The saturation field of the spin-1 XX chain

Each site n ∈ ℤ has a spin Sₙ of length 1 (ħ = 1), and

H = H₀ − h Sᶻ_total, with H₀ = Σₙ [SˣₙSˣₙ₊₁ + SʸₙSʸₙ₊₁].

Bracket h_sat, the least h at which the polarized state is a ground state.

Upper bounds are rounded up, after adding a tiny safety margin.

The polarized state has ⟨H₀⟩ = 0 per site. A magnon (one spin lowered by a step) of momentum k costs h + T(k), with T(k) = 2 cos k.

With u = cos k, h + T = h + 2u. This is h + 2 at k = 0 and h − 2 at k = π. Over all k, the largest root in h occurs at k = π. Below it a magnon lowers the energy, so h_sat ≥ h₁ = 2, where h + T = 2(u + 1).

For each spin let ν = s − Sᶻ and β = S⁺/√(2s). Then, summing the quadratic form over sites, H = const + β†(h + T)β + V, with

V = Σₙ h νₙ(νₙ − 1)/2.

At h = 2, with |A|² = A†A, β†(h + T)β = Σₙ [(1/2) |S⁺ₙ + S⁺ₙ₊₁|²]. Every part is nonnegative at h₁, so h_sat = h₁ exactly.

For comparison, H is the sum of the translates of

K = Sˣ₁Sˣ₂ + Sʸ₁Sʸ₂ − h[(1/2) (Sᶻ₁ + Sᶻ₂)],

whose polarized state lies below all its states with 1, 2, 3 and 4 magnons beyond h ≈ 2.00000, 1.414, 0.667 and 0.000, so h_sat ≤ 2.00001.